Casimir inequalities for a spin-(1, ½, 3/2) Heisenberg strip with three sites, two pentagons and one hexagon per cell

Each cell n ∈ ℤ has spins aₙ, bₙ and cₙ of lengths 1, ½ and 3/2 (ħ = 1), and

H = Σₙ [2 (aₙ·bₙ + aₙ·cₙ + aₙ·bₙ₊₁ + cₙ·aₙ₊₂) + bₙ·cₙ₊₁].

Bound the ground-state energy per cell, e, in exact rationals by adding angular momenta.

Bounds are rounded outwards (lower ones down, upper ones up), but a fraction's decimal after ≈ is rounded to the nearest. The gap and percentages come from the printed bounds.

Averaged over n, let x = ⟨aₙ·bₙ⟩, y = ⟨aₙ·cₙ⟩, z = ⟨aₙ·bₙ₊₁⟩, u = ⟨bₙ·cₙ₊₁⟩ and v = ⟨cₙ·aₙ₊₂⟩, so that e = 2x + 2y + 2z + u + 2v. A block here is two groups of spins, with one coupling inside each and one between them. The pairs in a group of total length A add up to [A(A + 1) − Σs(s + 1)]/2, and groups of lengths A ≥ B have a scalar product in [−B(A + 1), AB]. A block's lowest level is a linear inequality on the means, and a linear program combines these.

Single bonds give x ≥ −1, y ≥ −5/2, z ≥ −1, u ≥ −5/4 and v ≥ −5/2, so e ≥ −2 − 5 − 2 − 5/4 − 5 = −61/4 = −15.25.

Blocks of three spins:
- b₂·(a₁ + a₂) ≥ −½×(2 + 1), so x + z ≥ −3/2 (the last optimum had −2).
- b₁·(a₁ + c₂) ≥ −½×(5/2 + 1), so x + u ≥ −7/4 (was −9/4).
- a₃·(c₁ + c₃) ≥ −1×(3 + 1), so y + v ≥ −4 (was −5).
- b₂·(a₁ + c₃) ≥ −½×(5/2 + 1), so z + u ≥ −7/4 (was −9/4).
Then e = (3/2)(x + z) + (1/2)(x + u) + 2(y + v) + (1/2)(z + u) ≥ −9/4 − 7/8 − 8 − 7/8 = −12. An optimal point is x = −3/4, y = −7/4, z = −3/4, u = −1, v = −9/4.

Blocks of four spins:
- a₃·(c₁ + b₃ + c₃) ≥ −1×(7/2 + 1), so x + y + v ≥ −9/2 (was −19/4).
- b₂·(a₁ + a₂ + c₃) ≥ −½×(7/2 + 1), so x + z + u ≥ −9/4 (was −5/2).
- a₃·(c₁ + c₃ + b₄) ≥ −1×(7/2 + 1), so y + z + v ≥ −9/2 (was −19/4).
Then e = (x + y + v) + (x + z + u) + (y + z + v) ≥ −9/2 − 9/4 − 9/2 = −45/4 = −11.25. An optimal point is x = −1/2, y = −5/2, z = −1/2, u = −5/4, v = −3/2. Such blocks of five or six gain nothing in x, y, z, u and v alone.

Bring in the uncoupled p = ⟨cₙ·bₙ₊₁⟩, q = ⟨cₙ·cₙ₊₂⟩ and r = ⟨cₙ·bₙ₊₃⟩, which must cancel in the end:
- a₃·(c₁ + b₃ + c₃ + b₄) ≥ −1×(4 + 1), so x + y + z + v ≥ −5.
- With c₁ + c₃ + b₄ of length ½, 3/2, 5/2 or 7/2, 7 a₃·(c₁ + c₃ + b₄) + 2 (c₁·c₃ + c₁·b₄ + c₃·b₄) is at least −7 − 15/2 = −29/2, −35/2 − 9/2 = −22, −49/2 + 1/2 = −24 or −63/2 + 15/2 = −24, so 7y + 7z + 7v + 2p + 2q + 2r ≥ −24.
- With b₂ + c₃ of length 1 or 2, −4 c₁·(b₂ + c₃) + 3 b₂·c₃ is at least −6 − 15/4 = −39/4 or −12 + 9/4 = −39/4, so 3u − 4p − 4q ≥ −39/4.
- c₁·b₄ ≤ ½×3/2, so r ≤ 3/4.
Then e = (6/17)(x + y + z + v) + (14/17)(x + y + v) + (14/17)(x + z + u) + (2/17)(7y + 7z + 7v + 2p + 2q + 2r) + (1/17)(3u − 4p − 4q) − (4/17)r ≥ −30/17 − 63/17 − 63/34 − 48/17 − 39/68 − 3/17 = −741/68 ≈ −10.8971. An optimal point is x = −29/34, y = −3/2, z = −1/2, u = −61/68, v = −73/34, p = 39/68, q = 81/68, r = 3/4.

All two-group blocks of up to six among nine consecutive spins (ordered a₁, b₁, c₁, a₂, …), with 24 unknowns, give e ≥ −9.9499 from 24 inequalities, a separate certificate that is not printed. The uncoupled p, q and r were picked with hindsight, by trying subsets of the means in this program's certificate.

From above, take products of blocks in which two groups at full length are coupled to their least total spin. The projection theorem gives the moments, and a bond between blocks has their product. Periods of 1, 2 and 3 cells were searched.
- Single spins, repeated every cell: point a₁ up and b₁, c₁ down. Then x = −1/2, y = −3/2, z = −1/2, u = 3/4 and v = −3/2, so e ≤ −29/4 = −7.25.
- Pairs: nothing lower was found.
- Up to five spins, repeated every three cells: couple c₁ + c₃ + b₄ (spin 7/2) with a₃ to total spin 5/2, pointing down, so that, for example, ⟨c₁·a₃⟩ = −27/14, ⟨a₃·b₄⟩ = −9/14, ⟨cᶻ₁⟩ = −135/98, ⟨bᶻ₄⟩ = −45/98 and ⟨aᶻ₃⟩ = 5/7; couple b₂ + c₂ + b₃ (spin 5/2) with a₂ to total spin 3/2, pointing down, so that, for example, ⟨a₂·c₂⟩ = −21/10, ⟨a₂·b₂⟩ = −7/10, ⟨cᶻ₂⟩ = −63/50, ⟨bᶻ₂⟩ = −21/50 and ⟨aᶻ₂⟩ = 3/5; point a₁ up. Then x = (−45/98 − 7/10 − 3/10)/3 = −143/294, y = (−135/98 − 21/10 − 27/14)/3 = −883/490, z = (−21/50 − 7/10 − 9/14)/3 = −617/1050, u = 81/140 and v = (−27/14 − 63/50 − 81/98)/3 = −3279/2450, so e ≤ −115399/14700 ≈ −7.8503.

Numerically, locally translation-invariant density matrices on 8 spins certify e ≥ −10.188 (1 s for the best cluster tried), and a matrix-product state of bond dimension 32 certifies e ≤ −9.107 (1 s). The gap between the rational bounds −9.9499 (from all two-group blocks) and −115399/14700 is 2.10, about 23% of |e| ≈ 9.107.

The matrix-product state has x = −0.6035, y = −1.8138, z = −0.5962, u = 0.5740, v = −1.8272, p = 0.6670, q = 2.0292 and r = 0.6733 (uncertified). Its excess over −741/68, which includes its own error, is the sum of each inequality's slack times its multiplier:

inequality | slack | multiplier | product
x + y + z + v ≥ −5 | 0.1593 | 6/17 | 0.0562
x + y + v ≥ −9/2 | 0.2555 | 14/17 | 0.2104
x + z + u ≥ −9/4 | 1.6243 | 14/17 | 1.3377
7y + 7z + 7v + 2p + 2q + 2r ≥ −24 | 1.0786 | 2/17 | 0.1269
3u − 4p − 4q ≥ −39/4 | 0.6872 | 1/17 | 0.0404
r ≤ 3/4 | 0.0767 | 4/17 | 0.0180

These products, from the rounded means, add up to 1.7896.